Band minimum with Rashba spin–orbit coupling and a Zeeman term, in an oblique lattice with plane group p2

A spin-½ particle in the infinite plane has H = p² + 0.8 p₁σy − 0.8 p₂σx + 0.2 σz + V, where p₁ and p₂ are the components of −i∇ along ∇x and across it (on the side of ∇y), and

V = 0.6 C₁ − 0.6 C₂
C₁ = cos y
C₂ = cos(x + y)

The coordinates are the phases bᵢ·r of the cell's reciprocal basis, so ∇² = ∂x² + 0.5∂x∂y + 1.5∂y², with energies in units of ħ²b₁²/2m. Reciprocal vectors G = (h, j) have integer entries, and |G|² = h² + 0.5hj + 1.5j². Bound its least energy E₁ over all Bloch vectors. Γ is the point k = 0.

Bounds are rounded outwards (lower ones down, upper ones up), and squared distances are rounded up. Percentages come from the printed numbers.

Term by term, V ≥ v = −(0.6×1 + 0.6×1) = −1.2. First bound E₀, the least energy of p² + V, whose eigenfunction is positive and so fully symmetric.

function | t = p² | mean square
f₁ = 1 | 0 | 1
f₂ = cos x | 1 | 1/2
f₃ = cos y | 1.5 | 1/2
f₄ = cos(x + y) | 3 | 1/2
f₅ = cos 2y | 6 | 1/2
f₆ = cos(x + 2y) | 8 | 1/2

C₁f₁ = f₃
C₂f₁ = f₄
Vf₁ = 0.6 f₃ − 0.6 f₄
C₁f₃ = (1/2) f₁ + (1/2) f₅
C₂f₃ = (1/2) f₂ + (1/2) f₆
Vf₃ = 0.3 f₁ − 0.3 f₂ + 0.3 f₅ − 0.3 f₆

Orthogonal to f₁ and f₃, p² + V ≥ t + v ≥ 1 − 1.2 = −0.2. So E = −0.298 is a lower bound if the Schur complement of p² + V − E on f₁ and f₃ is nonnegative. Each other function lowers that by at most the product of its couplings over t + v − E, which leaves [[a, b], [b, c]], with
a = 0.298 − 0.18/2.098 ≥ 0.2122
c = 0.899 − 0.045/0.098 − 0.045/5.098 − 0.045/7.098 ≥ 0.4246
b = 0.3
As a > 0 and ac ≥ b², E₀ ≥ −0.298. From above, f₁ + u f₃ has energy (0.6 u + 0.75 u²)/(1 + 0.5 u²), and u = −0.37 gives E₀ ≤ −0.111. More functions give −0.1800 ≤ E₀ ≤ −0.1799.

Without V the least energy is min [p² − √(0.64 p² + 0.04)] = −0.2225, so E₁ ≥ −1.423. Multiplying the minimizing spinor plane wave by that eigenfunction gives E₁ ≤ E₀ − 0.2225 ≤ −0.402. Completing squares, H = (p₁ + 0.4σy)² + (p₂ − 0.4σx)² − 0.32 + 0.2σz + V. A gauge field, even a matrix one, can't bring the kinetic energy below that of the spinor's modulus, so this diamagnetic inequality gives E₁ ≥ E₀ − 0.32 − 0.2 ≥ −0.700. Or give a share s of p² to the spin terms and the rest to V, and add the two parts' least energies. These rows include the best of s = 0.1, 0.2, …, 0.9:

s | spin part ≥ | lattice part ≥ | E₁ ≥
0.3 | −0.553 | −0.254 | −0.807
0.5 | −0.352 | −0.342 | −0.694
0.7 | −0.273 | −0.493 | −0.766

V's symmetries, with the spin turned to match, leave 1/2 of the zone, a polygon with corners (3/23, −12/23), (−3/23, 12/23), (14/23, −10/23), (9/23, 10/23) and (9/23, −13/23). Keep 142 spinor waves, and use H ≥ p² − 0.8 |p| − 1.4 on the rest, with |p| ≥ |G| − max |k|, in a Schur complement at energy 0.6, to get a lower matrix. Cut the domain into cells, and let μ be the lower matrix's least eigenvalue at k, which is at most the lowest band there. For any point c, μ − |k − c|² is concave in k, so its least value at the corners bounds the whole cell. With rounded entries, eight triangles give E₁ ≥ −0.580:

corners | μ there | c | squared distance to c | least difference
(0, 0), (−3/23, 12/23), (9/46, 5/23) | −0.450, −0.458, −0.464 | (−0.07, 0.27) | 0.105, 0.092, 0.068 | −0.555
(3/23, −12/23), (0, 0), (6/23, −1/23) | −0.458, −0.450, −0.465 | (0.16, −0.27) | 0.100, 0.114, 0.099 | −0.564
(3/23, −12/23), (14/23, −10/23), (6/23, −1/23) | −0.458, −0.447, −0.465 | (0.27, −0.3) | 0.109, 0.120, 0.098 | −0.567
(3/23, −12/23), (14/23, −10/23), (9/23, −13/23) | −0.458, −0.447, −0.447 | (0.36, −0.48) | 0.061, 0.071, 0.011 | −0.519
(9/46, 5/23), (−3/23, 12/23), (9/23, 10/23) | −0.464, −0.458, −0.447 | (0.12, 0.42) | 0.060, 0.066, 0.076 | −0.524
(6/23, −1/23), (0, 0), (9/23, 10/23) | −0.465, −0.450, −0.447 | (0.19, 0.22) | 0.100, 0.130, 0.132 | −0.580
(6/23, −1/23), (1/2, 0), (9/23, 10/23) | −0.465, −0.465, −0.447 | (0.32, 0.18) | 0.086, 0.065, 0.112 | −0.559
(6/23, −1/23), (14/23, −10/23), (1/2, 0) | −0.465, −0.447, −0.465 | (0.47, −0.2) | 0.065, 0.086, 0.064 | −0.533

Ritz's value at about (0.354, 0.010), found by the bisection below, gives E₁ ≤ −0.466578. The slack is the distance to the best upper bound, as a share of E₀ − E₁ ≈ 0.287. Now bisect the worst cell repeatedly, each half keeping its parent's bound if that is better. Here the corner values and distances aren't rounded.

method | E₁ ≥ | slack | time
diamagnetic | −0.700 | 81% | –
sharing, s = 0.5 | −0.694 | 79% | –
three triangles | −0.864 | 138% | 61 ms
eight triangles | −0.579 | 39% | 0.2 s
30 triangles | −0.491 | 8.5% | 1.0 s
120 triangles | −0.4696 | 1.1% | 4.2 s
500 triangles | −0.466580 | 0.00070% | 16 s

So −0.466580 ≤ E₁ ≤ −0.466578. At Γ the band is at least −0.450, so the minimum isn't there. The spin terms gain between 1.28 and 1.29 times what they do without V. At other couplings:

spin–orbit terms times | E₀ − E₁ | without V | a near-best k
0.5 | [0.213, 0.214] | 0.200 | (0, 0)
1 | [0.286, 0.287] | 0.223 | (0.35, 0.01)
1.5 | [0.547, 0.548] | 0.388 | (0.50, −0.50)